A two-dimensional donor in a lens-shaped cavity and an electric field

Hard parabolas keep an electron to r + z < 4 and r − z < 8, with H = −½∇² − 1/r + 0.2z, in effective atomic units. Enclose E, the lowest level that is odd in y, in the continuum (y, z) plane.

Bounds are rounded outwards (lower ones down, upper ones up), as are the least and greatest ratios before they are added. Gaps come from the printed numbers.

The cavity runs from z = −4 to 2, so the free atom gives E ≥ −2/9 − 0.8.

With ξ = r + z, η = r − z and ψ = y f(ξ)g(η), r(H − ε)ψ/ψ = α(ξ) + β(η) − 1, where
  αf = −ξf″ − 1.5f′ + (0.05ξ² − ½εξ)f,
  βg = −ηg″ − 1.5g′ + (−0.05η² − ½εη)g.
For positive f and g that vanish at the wall, min α + min β ≥ 1 proves E ≥ ε, and max α + max β ≤ 1 proves E ≤ ε, since (H − ε)ψ/ψ then has one sign (Barta). Put ξ = 4t in f and η = 8t in g, with derivatives in t from now on. When a quotient's numerator and denominator are expanded in t^j(1 − t)^(n − j), it is a weighted mean of the ratios of their coefficients.

At ε = −0.4:
  αf = −0.25t f″ − 0.375f′ + (0.8t + 0.8t²)f, and a finite α needs f″(1) = −(3/2)f′(1),
  f = (1 − t)(13 − 17t + 10t² − 2t³) = 13 − 30t + 27t² − 12t³ + 2t⁴,
  α = (11.25 − 12.1t + 5.8t² − 5.6t³ + 6.4t⁴ − 1.6t⁵)/(13 − 17t + 10t² − 2t³),
  with ratios 11.25/13 ≈ 0.865, 44.15/48 ≈ 0.920, 69.9/72 ≈ 0.971, 51.7/56 ≈ 0.923, 20.45/23 ≈ 0.889, 4.15/4 ≈ 1.038.
  βg = −0.125t g″ − 0.1875g′ + (1.6t − 3.2t²)g, and a finite β needs g″(1) = −(3/2)g′(1),
  g = (1 − t)(3 + 6t² − 5t³) = 3 − 3t + 6t² − 11t³ + 5t⁴,
  β = (0.5625 + 1.6125t + 1.65t² + 9.6t³ − 27.2t⁴ + 16t⁵)/(3 + 6t² − 5t³),
  with ratios 0.5625/3 ≈ 0.188, 4.425/15 ≈ 0.295, 13.725/36 ≈ 0.381, 29.85/43 ≈ 0.694, 6.2125/23 ≈ 0.270, 2.225/4 ≈ 0.556.
Since 0.86 + 0.18 > 1, E ≥ −0.4.

At ε = −0.2:
  αf = −0.25t f″ − 0.375f′ + (0.4t + 0.8t²)f,
  f = (1 − t)(12 − 14t + 7t² − t³) = 12 − 26t + 21t² − 8t³ + t⁴,
  α = (9.75 − 11.7t + 8.5t² − 8.4t³ + 5.2t⁴ − 0.8t⁵)/(12 − 14t + 7t² − t³),
  with ratios 9.75/12 ≈ 0.8125, 37.05/46 ≈ 0.8054, 59.2/71 ≈ 0.8338, 44.4/56 ≈ 0.7929, 15.85/23 ≈ 0.6891, 2.55/4 ≈ 0.6375.
  βg = −0.125t g″ − 0.1875g′ + (0.8t − 3.2t²)g,
  g = (1 − t)(2 + 2t + t² + 6t³ − 10t⁴ + 3t⁵) = 2 − t² + 5t³ − 16t⁴ + 13t⁵ − 3t⁶,
  β = (2.225t − 10.7375t² + 24.4625t³ − 13.025t⁴ − 27.2t⁵ + 34.4t⁶ − 9.6t⁷)/(2 + 2t + t² + 6t³ − 10t⁴ + 3t⁵),
  with ratios 0/2 ≈ 0.0000, 2.225/16 ≈ 0.1391, 2.6125/55 ≈ 0.0475, 4.15/111 ≈ 0.0374, 21.95/134 ≈ 0.1638, 6.5/91 ≈ 0.0714, −1.5625/31 ≈ −0.0504, 0.525/4 ≈ 0.1313.
Since 0.834 + 0.164 < 1, E ≤ −0.2.

Polynomials fitted to flatten α and β do better, and are checked exactly. Numerical solutions guide the fits and each ε. The ranges are taken at ε ≈ E, and gaps are relative to the free level's binding 2/9. Degree 2 gave no enclosure.
degree | range of α | range of β | lower | upper | relative gap | seconds
3 | 0.18 | 1.1 | −0.77 | −0.13 | 2.9 | 0.1
4 | 0.023 | 0.12 | −0.291 | −0.221 | 0.32 | 0.1
6 | 7.6e-4 | 0.024 | −0.264 | −0.251 | 0.059 | 0.1
8 | 3.9e-6 | 9.6e-4 | −0.25752 | −0.25703 | 0.0022 | 0.2
11 | 5.8e-10 | 4.6e-6 | −0.2572754 | −0.2572731 | 1.0e-5 | 0.2
15 | 1.8e-14 | 1.8e-9 | −0.25727424381 | −0.25727424293 | 4.0e-9 | 0.3
α and β approach the separation constants 0.8352 and 0.1648 (uncertified).

Varying the coefficient of z:
coefficient of z | lower | upper
−0.2 | 0.05722 | 0.05723
0 | −0.04481 | −0.04480
0.2 | −0.25728 | −0.25727
0.4 | −0.58174 | −0.58173
E is concave in that coefficient, so at 0.2 the chords give −1.63 ≤ ⟨z⟩ ≤ −1.06.